Ising model on the three-layer fcc(100) film, with J₁, J₁′, J₁″, J₂′, J₂″ and J₃

The infinite three-layer fcc(100) film consists of the integer points (x, y, z) with x + y + z even and z = 0, 2 (type A) or 1 (type B), with metric R² = x² + y² + z². Each site has a spin σ = ±1, and H = Σ J σᵢσⱼ, counting each pair once, with couplings labelled by symmetry class.

class | R² | example | pairs per site
1 | 2 | (0,0,0) to (1,0,1), A–B | 8/3
1′ | 2 | (0,0,0) to (1,1,0), A–A | 4/3
1″ | 2 | (1,0,1) to (0,1,1), B–B | 2/3
2′ | 4 | (−1,0,1) to (1,0,1), B–B | 2/3
2″ | 4 | (0,0,0) to (0,0,2), A–A, Δz = ±2 | 1/3
3 | 6 | (0,0,0) to (2,1,1), A–B | 16/3

Bound the ground-state energy per site, E₀, for (J₁, J₁′, J₁″, J₂′, J₂″, J₃) = (20, 20, −5, −10, 15, −3), (3, 3, 3, −1, 1, −1), (−3, 3, 2, 1, 1, 1) and (20, 21, 16, 12, −11, 3).

With spatial averages C = ⟨σᵢσⱼ⟩, the energy per site is E = (8/3)J₁C₁ + (4/3)J₁′C₁′ + (2/3)J₁″C₁″ + (2/3)J₂′C₂′ + (1/3)J₂″C₂″ + (16/3)J₃C₃. An inequality that holds in every state of a small cluster can be averaged over all the cluster's symmetry images. That makes it a linear constraint on these moments in any configuration, periodic or not. Below, a, b, c, … are the values on a cluster's sites, in order, and brackets give the classes of their pairs. Each step adds a constraint that the last optimum violates, and minimizes E again. The steps were picked from a wider search, with the final certificate known.

For (20, 20, −5, −10, 15, −3), E = (160/3)C₁ + (80/3)C₁′ − (10/3)C₁″ − (20/3)C₂′ + 5C₂″ − 16C₃. Term by term, E ≥ −111 at the moments (C₁, C₁′, C₁″, C₂′, C₂″, C₃) = (−1, −1, 1, 1, −1, 1).
On the equilateral triangle a (0,0,0), b (1,1,0), c (1,0,1) [ac, bc in class 1; ab in 1′], ⟨(a+b+c)²⟩ = 3 + 4C₁ + 2C₁′ ≥ 1, as the sum is odd, so L₁ = 1 + 2C₁ + C₁′ ≥ 0. It was −2 at the last optimum; now linear programming gives E ≥ −173/3 at (−1, 1, 1, 1, −1, 1).
On the right triangle a (0,0,0), b (0,1,1), c (2,1,1) [ab in 1; bc in 2′; ac in 3], (a+b−c)² ≥ 1 gives L₂ = 1 + C₁ − C₂′ − C₃ ≥ 0. It was −2; now E ≥ −51 at (0, −1, 1, 0, −1, 1).
On (2,0,0), (1,1,0), (0,−1,1) [ab in 1′; ac, bc in 3], (a+b−c)² ≥ 1 gives L₃ = 1 + C₁′ − 2C₃ ≥ 0. It was −2; now E ≥ −133/3 at (−1, 1, 1, −1, −1, 1).
On (−1,0,1), (1,0,1), (0,1,1) [ac, bc in 1″; ab in 2′], (a+b−c)² ≥ 1 gives L₄ = 1 − 2C₁″ + C₂′ ≥ 0. It was −2; now E ≥ −125/3 at (0, −1, 1, 1, −1, 0).
The certificate is E + 125/3 = (68/3)L₁ + 8L₂ + 4L₃ + (4/3)L₄ + (2/3)(1 − C₁″) + 5(1 + C₂″), in which no term is negative. From above, a search of periodic cells suggests σ = −1 only where 2x + z ≡ 0 mod 4 (6-site cell). Per cell 8 of 16, 8 of 8, 0 of 4, 0 of 4, 2 of 2 and 16 of 32 pairs are antiparallel, which matches the optimum, so E₀ = −125/3.
Relative to the ordering energy (a uniformly random configuration’s energy minus this one’s), 125/3, the gap went 166%, 38%, 22%, 6.4%, 0, and dropping one constraint reopens it to 108% (L₁), 38% (L₂), 18% (L₃) or 6.4% (L₄). For general couplings the multipliers are (2J₁ + 2J₁′ + 4J₃)/3 on L₁, (4J₁ − 4J₁′ − 8J₃)/3 on L₂, (2J₁′ − 2J₁ − 4J₃)/3 on L₃, (4J₁ − 4J₁′ + 2J₂′ − 8J₃)/3 on L₄, (8J₁′ + 16J₃ − 8J₁ − 2J₁″ − 4J₂′)/3 on (1 − C₁″) and J₂″/3 on (1 + C₂″). Varying J₂′ alone, the proof holds for −12 ≤ J₂′ ≤ −19/2.

For (3, 3, 3, −1, 1, −1), E = 8C₁ + 4C₁′ + 2C₁″ − (2/3)C₂′ + (1/3)C₂″ − (16/3)C₃. With L₁ to L₄, E ≥ −11 at (−1, 1, −1, −1, −1, 1).
On (0,0,0), (2,1,1), (1,2,1) [bc in 1″; ab, ac in 3], (b+c−a)² ≥ 1 gives L₅ = 1 + C₁″ − 2C₃ ≥ 0. It was −2; now E ≥ −7 at (−2/3, 1/3, 1/3, −1/3, −1, 2/3).
The certificate is E + 7 = (11/3)L₁ + (2/3)L₂ + (1/3)L₃ + 2L₅ + (1/3)(1 + C₂″). Take σ = −1 only where 2x + z ≡ 0, 3 mod 4 (6-site cell). Per cell 8 of 16, 8 of 8, 4 of 4, 0 of 4, 2 of 2 and 16 of 32 pairs are antiparallel, and the moments are (0, −1, −1, 1, −1, 0), so E₀ = −7.
Relative to the ordering energy, 7, the gap went 57%, 0, and dropping one constraint reopens it to 105% (L₁), 19% (L₂), 7.6% (L₃) or 57% (L₅). The simpler choice of σ = +1 on type A and σ = −1 on type B has moments (−1, 1, 1, 1, 1, −1), so the certificate's nonzero terms are L₃ = 4, L₅ = 4 and 1 + C₂″ = 2, and it lies (1/3)·4 + 2·4 + (1/3)·2 = 10 above the lower bound.

For (−3, 3, 2, 1, 1, 1), E = −8C₁ + 4C₁′ + (4/3)C₁″ + (2/3)C₂′ + (1/3)C₂″ + (16/3)C₃. With L₁ to L₅, E ≥ −59/3 at (1, −1, −1, −1, −1, −1).
On the sites of L₁, (a+b−c)² ≥ 1 gives L₆ = 1 − 2C₁ + C₁′ ≥ 0. It was −2; now E ≥ −35/3 at (1, 1, −1, −1, −1, −1).
On (0,2,0), (−1,0,1), (1,0,1) [bc in 2′; ab, ac in 3], (a+b+c)² ≥ 1 gives L₇ = 1 + C₂′ + 2C₃ ≥ 0. It was −2; now E ≥ −31/3 at (1, 1, −1, 1, −1, −1).
On the sites of L₂, (a−b+c)² ≥ 1 gives L₈ = 1 − C₁ − C₂′ + C₃ ≥ 0. It was −2; now E ≥ −9 at (0, −1, −1, 1/3, −1, −2/3).
On the sites of L₃, (a+b+c)² ≥ 1 gives L₉ = 1 + C₁′ + 2C₃ ≥ 0. It was −4/3; now E ≥ −25/3 at (1/2, 0, −1, 0, −1, −1/2).
On (0,0,0), (1,0,1), (0,1,1) [ab, ac in 1; bc in 1″], (b+c−a)² ≥ 1 gives L₁₀ = 1 − 2C₁ + C₁″ ≥ 0. It was −1; now E ≥ −7 at (1/2, 0, 0, 0, −1, −1/2).
On (0,0,0), (1,0,1), (0,0,2) [ab, bc in 1; ac in 2″], (a−b+c)² ≥ 1 gives L₁₁ = 1 − 2C₁ + C₂″ ≥ 0. It was −1; now E ≥ −20/3 at (1/2, 0, 0, 0, 0, −1/2).
On a (0,0,0), b (−1,0,1), c (1,0,1), d (0,1,1), e (0,0,2) [ab, ac, ad, be, ce, de in 1; bd, cd in 1″; bc in 2′; ae in 2″], ⟨(b+c+d−a−e)²⟩ = 5 − 12C₁ + 4C₁″ + 2C₂′ + 2C₂″ ≥ 1, so L₁₂ = 2 − 6C₁ + 2C₁″ + C₂′ + C₂″ ≥ 0. It was −1; now E ≥ −19/3 at (1/2, 0, 0, 0, 1, −1/2).
The certificate is E + 19/3 = (11/6)L₆ + (1/3)L₇ + (1/3)L₈ + (13/6)L₉ + (2/3)L₁₂ + (1/3)(1 − C₂″). Take σ = −1 only where y ≡ 0, 1 mod 4 (12-site cell). Per cell 8 of 32, 8 of 16, 4 of 8, 4 of 8, 0 of 4 and 48 of 64 pairs are antiparallel, which matches the optimum, so E₀ = −19/3.
Relative to the ordering energy, 19/3, the gap went 211%, 84%, 63%, 42%, 32%, 11%, 5.3%, 0, and dropping one constraint reopens it to 37% (L₆), 2.1% (L₇), 11% (L₈), 39% (L₉) or 5.3% (L₁₂). As C₂′ = (1/4)L₆ + (1/2)L₇ − (1/2)L₈ − (1/4)L₉, any configuration within ε of E₀ has −(3/2)ε ≤ C₂′ ≤ (3/2)ε.

For (20, 21, 16, 12, −11, 3), E = (160/3)C₁ + 28C₁′ + (32/3)C₁″ + 8C₂′ − (11/3)C₂″ + 16C₃. With L₁ to L₁₂, E ≥ −151/3 at (0, −1, −1, −1, 1, 0).
On the sites of L₄, (a+b+c)² ≥ 1 gives L₁₃ = 1 + 2C₁″ + C₂′ ≥ 0. It was −2; now E ≥ −143/3 at (−1, 1, −1, 1, 1, −1).
On the sites of L₅, (a+b+c)² ≥ 1 gives L₁₄ = 1 + C₁″ + 2C₃ ≥ 0. It was −2; now E ≥ −127/3 at (−1/3, −1/3, −1/3, −1/3, 1, −1/3).
On a (2,0,0), b (1,1,0), c (0,−1,1), d (1,0,1), e (0,1,1) [ad, bd, be in 1; ab in 1′; cd, de in 1″; ce in 2′; ac, ae, bc in 3], ⟨(a+b+c+d+e)²⟩ = 5 + 6C₁ + 2C₁′ + 4C₁″ + 2C₂′ + 6C₃ ≥ 1, so L₁₅ = 2 + 3C₁ + C₁′ + 2C₁″ + C₂′ + 3C₃ ≥ 0. It was −4/3; now E ≥ −119/3 at (0, −1, 0, −1, 1, 0).
The certificate is E + 119/3 = (50/3)L₁ + 2L₃ + (4/3)L₄ + (20/3)L₁₅ + (8/3)(1 + C₁′) + (11/3)(1 − C₂″). Take σ = −1 only at (0,0,0), (0,2,0), (1,0,1), (0,1,1), (0,0,2), (0,2,2), with periods (2,2,0), (2,−2,0) (12-site cell). Per cell 16 of 32, 16 of 16, 4 of 8, 8 of 8, 0 of 4 and 32 of 64 pairs are antiparallel, which matches the optimum, so E₀ = −119/3.
Relative to the ordering energy, 119/3, the gap went 27%, 20%, 6.7%, 0, and dropping one constraint reopens it to 67% (L₁) or 6.7% (L₁₅). Dropping just L₃ or L₄ costs nothing. For general couplings the multipliers are (16J₁ − 3J₁″ − 6J₂′)/12 on L₁, (3J₁″ + 6J₂′ − 32J₃)/12 on L₃, (2J₂′ − J₁″)/6 on L₄, (J₁″ + 2J₂′)/6 on L₁₅, (8J₁′ + 16J₃ − 8J₁ − J₁″ − 2J₂′)/6 on (1 + C₁′) and −J₂″/3 on (1 − C₂″). Varying J₃ alone, the proof holds for 2 ≤ J₃ ≤ 15/4.

The searches whose results were kept took 0.02 s, with candidate clusters and inequalities already listed.